Closed-form bounds for benzo[ghi]perylene in the Hubbard model

The molecule is C₂₂H₁₂, with the SMILES c1cc2ccc3ccc4ccc5cccc6c(c1)c2c3c4c56. Its 22 carbons, numbered in that order, have one π orbital each, and the 27 bonds are 1–2–…–18, 19–20–21–22, 1–18, 3–19, 6–20, 9–21, 12–22, 16–22 and 17–19. The Hamiltonian is H = −t Σ hᵢⱼ + U Σ nᵢ↑nᵢ↓, where hᵢⱼ = Σσ (c†ᵢσ cⱼσ + h.c.) hops along a bond. Here t = 1 and U = 6, so energies are in units of t.

We bracket E₀, the lowest energy of this finite lattice model with 22 π electrons, from the bond graph and its spectrum. Working figures are rounded, while bounds come from interval arithmetic.

Bounds are rounded outwards (lower ones down, upper ones up), and working figures to the nearest. Gaps and percentages come from the printed bounds.

The graph is bipartite, with the 11 atoms 1, 3, 5, 7, 9, 11, 13, 15, 17, 20 and 22 on one sublattice and 11 on the other, so by Lieb's theorem the ground state has spin 0. Its adjacency matrix A has no zero eigenvalues, and the eigenvalues are ±x, where y = x² solves y¹¹ − 27y¹⁰ + 309y⁹ − … − 196 = 0. So x = 2.63857, 2.19906, 2.08008, 1.61296, 1.59991, 1.35341, 1.10504, 1 (twice), 0.68429 and 0.43922. Dropping the repulsion gives E₀ ≥ −2Σx ≥ −31.426.

Langer and Mattis's bound splits H − 33 by spin, into two copies of Tσ + 1.5Σsᵢ(nᵢσ − ½), where Tσ is one spin's hopping and sᵢ = 2nᵢ,−σ − 1 = ±1 is conserved. With s the diagonal matrix of those signs, each is at least −½tr√(A² + 2.25 − 1.5(As + sA)). Changing sign on one sublattice reverses only the last term, so by concavity it can be dropped:
E₀ ≥ 33 − tr√(A² + 2.25) ≈ 33 − 2(3.0351 + 2.6619 + 2.5645 + 2.2026 + 2.1931 + 2.0203 + 1.8631 + 2×1.8028 + 1.6487 + 1.5630) = −13.7158, and the certified bound is E₀ ≥ −13.716.

Counting closed walks avoids the eigenvalues. From tr A² = 54, Jensen's inequality gives E₀ ≥ 33 − 22√(27/11 + 2.25) ≥ −14.718. The graph has 27 bonds, 42 two-bond paths, 67 three-bond paths, 10 three-armed stars and six 6-cycles, so tr A⁴ = 2×27 + 4×42 = 222 and tr A⁶ = 2×27 + 12×42 + 6×67 + 12×10 + 12×6 = 1152. The Gauss rule with these moments of y = x² has nodes at the roots of 164y² − 1113y + 1077, 1.169 and 5.618, with weights 15.643 and 6.357. It can only overestimate √(y + 2.25), whose fourth derivative is negative, so E₀ ≥ −13.757, which recovers 96% of the 1.002 that Jensen lost.

For upper bounds, let the two spins fill the negative levels of −A with opposite staggered potentials ±Δ. At Δ = 2.6, with ω = √(x² + Δ²), each eigenvalue ±x contributes −x²/ω to the hopping energy and Δ/ω to the total staggered moment.

x | eigenvalues | ω | x²/ω | Δ/ω
2.63857 | 2 | 3.704 | 1.880 | 0.702
2.19906 | 2 | 3.405 | 1.420 | 0.764
2.08008 | 2 | 3.330 | 1.299 | 0.781
1.61296 | 2 | 3.060 | 0.850 | 0.850
1.59991 | 2 | 3.053 | 0.838 | 0.852
1.35341 | 2 | 2.931 | 0.625 | 0.887
1.10504 | 2 | 2.825 | 0.432 | 0.920
1.00000 | 4 | 2.786 | 0.359 | 0.933
0.68429 | 2 | 2.689 | 0.174 | 0.967
0.43922 | 2 | 2.637 | 0.073 | 0.986

The hopping energy is −16.618, and the moment per atom is m = 0.8705. Each atom's double occupancy is (1 − mᵢ²)/4, and uneven moments only lower the total, so this spin-density wave's repulsion is at most 33(1 − m²) ≈ 7.994, and E₀ ≤ −8.623. A self-consistent unrestricted determinant reaches −8.639, with |n↑ − n↓| = 0.89 (1, 2, 4, 5, 7, 8, 10, 11, 13, 14, 15, 18), 0.85 (19, 22) and 0.84 (3, 6, 9, 12, 16, 17, 20, 21) on the atoms in brackets.

A product of singlets puts the six-electron ground state on the hexagons {1, 2, 3, 17, 18, 19}, {6, 7, 8, 9, 20, 21} and {12, 13, 14, 15, 16, 22} (at most −2.6485 each) and the two-electron one on 4–5 and 10–11 (3 − √13 = −0.6056 each). The other seven bonds average to zero, so E₀ ≤ −9.156.

With the product of singlets, −13.716 ≤ E₀ ≤ −9.156, a gap of 50% of that state's binding energy from separate atoms. The ground state is also a trial state at any other U′, with energy E₀ + (U′ − 6)D, where D = Σ⟨nᵢ↑nᵢ↓⟩. Langer and Mattis's bound is −22.700 at U′ = 2 and −5.729 at U′ = 18, so (−5.729 + 9.156)/12 ≤ D ≤ (−9.156 + 22.700)/4. The mean double occupancy D/22 therefore lies between 0.012 and 0.154.